Entropy of a four-state model with exclusions up to second neighbours on the square lattice

Each site of the infinite square lattice is in one of the states a, b, c, d. Horizontal, vertical and diagonal neighbours may not form the pairs bd or cd, in either order. All allowed configurations have weight 1. Bound κ = lim Z^(1/N), where Z sums these weights on a rectangle of N sites with free boundaries. The entropy per site is ln κ.

Bounds are rounded outwards (lower ones down, upper ones up), and the gaps between them come from the printed numbers.

Let λₙ and μₙ be the growth factors of Z per row on an open strip and on a cylinder, with rows of n sites. Building Z column by column instead uses a matrix S that is symmetric, because the weights are mirror symmetric. Rayleigh's principle for S, with half of a strip as trial vector, gives κ^(n−m) ≥ λₙ/λₘ for odd m < n, and tr Sⁿ gives κⁿ ≤ μₙ for even n (Calkin–Wilf).

Each growth factor is the top eigenvalue of a transfer matrix T. Rows equivalent under spatial symmetry or exchanging b with c form one class, as do those joined by a slash, which continue alike. Entry (i, j) sums the weights of all rows of class j that can follow one of class i. Rows that are forbidden, or that nothing can follow, are left out.

Strip of 1, on a, b, d: T = [1 2 1; 1 2 0; 1 0 1] has the characteristic factor x³ − 4x² + 2x + 2, so λ₁ ≈ 3.1701.
Strip of 2, on aa, ab/bb/bc, ad/dd: T = [1 8 3; 1 8 0; 1 0 3] has the characteristic factor x³ − 12x² + 24x + 24, so λ₂ ≈ 9.0578. Closing it changes nothing, so μ₂ = λ₂.
Strip of 3, on aaa, aab, aad, aba/abb/abc/bab/bac/bbb/bbc/bcb, ada/add/dad/ddd, bad: T = [1 4 2 22 5 4; 1 4 1 22 0 2; 1 2 2 0 5 2; 1 4 0 22 0 0; 1 0 2 0 5 0; 1 2 1 0 0 2] maps (259, 253, 36, 249, 15, 32) to (7024, 6849, 976, 6749, 406, 865), so 865/32 ≤ λ₃ ≤ 7024/259. Numerically, λ₃ ≈ 27.100.
Cylinder of 3, on aaa, aab/abb/abc/bbb/bbc, aad/add/ddd: T = [1 26 7; 1 26 0; 1 0 7] has the characteristic factor x³ − 34x² + 182x + 182, so μ₃ ≈ 27.013.
Strip of 4, on aaaa, aaab, aaad, aaba/aabb/aabc, aada/aadd, abab/abac/abba/abbb/abbc/abca/abcb/abcc/baab/baac/babb/babc/bacb/bacc/bbbb/bbbc/bbcb/bbcc/bcbc/bccb, abad/bbad/bcad, adab/badd, adad/adda/addd/daad/dadd/dddd, baad: T = [1 4 2 12 4 64 12 8 9 4; 1 4 1 12 2 64 6 4 0 2; 1 2 2 6 4 0 6 4 9 2; 1 4 1 12 0 64 6 0 0 2; 1 2 2 0 4 0 0 4 9 2; 1 4 0 12 0 64 0 0 0 0; 1 2 1 6 0 0 6 0 0 2; 1 2 1 0 2 0 0 4 0 2; 1 0 2 0 4 0 0 0 9 0; 1 2 1 6 2 0 6 4 0 2] maps (198, 194, 26, 193, 10, 191, 24, 9, 4, 25) to (16102, 15790, 2102, 15734, 800, 15514, 1964, 718, 326, 2020), so 718/9 ≤ λ₄ ≤ 1964/24. Numerically, λ₄ ≈ 81.280.
Cylinder of 4, on aaaa, aaab, aaad, aabb/aabc/abab/abac/abbb/abbc/abcb/bbbb/bbbc/bbcc/bcbc, aadd/adad/addd/dddd, abad: T = [1 8 4 72 11 8; 1 8 1 72 0 2; 1 2 4 0 11 2; 1 8 0 72 0 0; 1 0 4 0 11 0; 1 2 1 0 0 2] maps (236, 234, 10, 234, 4, 9) to (19112, 18984, 806, 18956, 320, 732), so 320/4 ≤ μ₄ ≤ 732/9. Numerically, μ₄ ≈ 81.020.

Each eigenvalue lies between a Rayleigh quotient and the largest ratio (Tv)ᵢ/vᵢ of a positive vector (Collatz–Wielandt), and what follows uses those enclosures unrounded, or the exact values. The table takes the best m, and gives the least gap so far in ln κ over the entropy, Δ ≈ 1.10 per site. The time at n = 5 includes finding μ₅.
n | m | κ ≥ | κ ≤ | gap/Δ | time
2 | 1 | 2.8572 | 3.0097 | 4.7% | <0.01 s
3 | 1 | 2.9237 | – | 2.6% | <0.01 s
4 | 3 | 2.99928 | 3.00019 | 0.028% | <0.01 s
5 | 3 | 2.99969 | – | 0.015% | 0.01 s
6 | 5 | 3.0001611 | 3.0001677 | 0.00020% | 0.04 s
7 | 5 | 3.0001641 | – | 0.00011% | 0.04 s
8 | 7 | 3.000167547 | 3.000167597 | 1.5×10⁻⁶% | 1 s
9 | 7 | 3.000167569 | – | 8.5×10⁻⁷% | 1 s

Altogether 3.000167569 ≤ κ ≤ 3.000167597, so 1.0986681434 ≤ ln κ ≤ 1.0986681528. With activities exp(∓0.0002) for state a, μ₈ gives κ ≤ 2.999967434 and κ ≤ 3.000367800. By convexity, with κ ≥ 3.000167569, its share ρ of the sites obeys 0.33355 ≤ ρ ≤ 0.33369.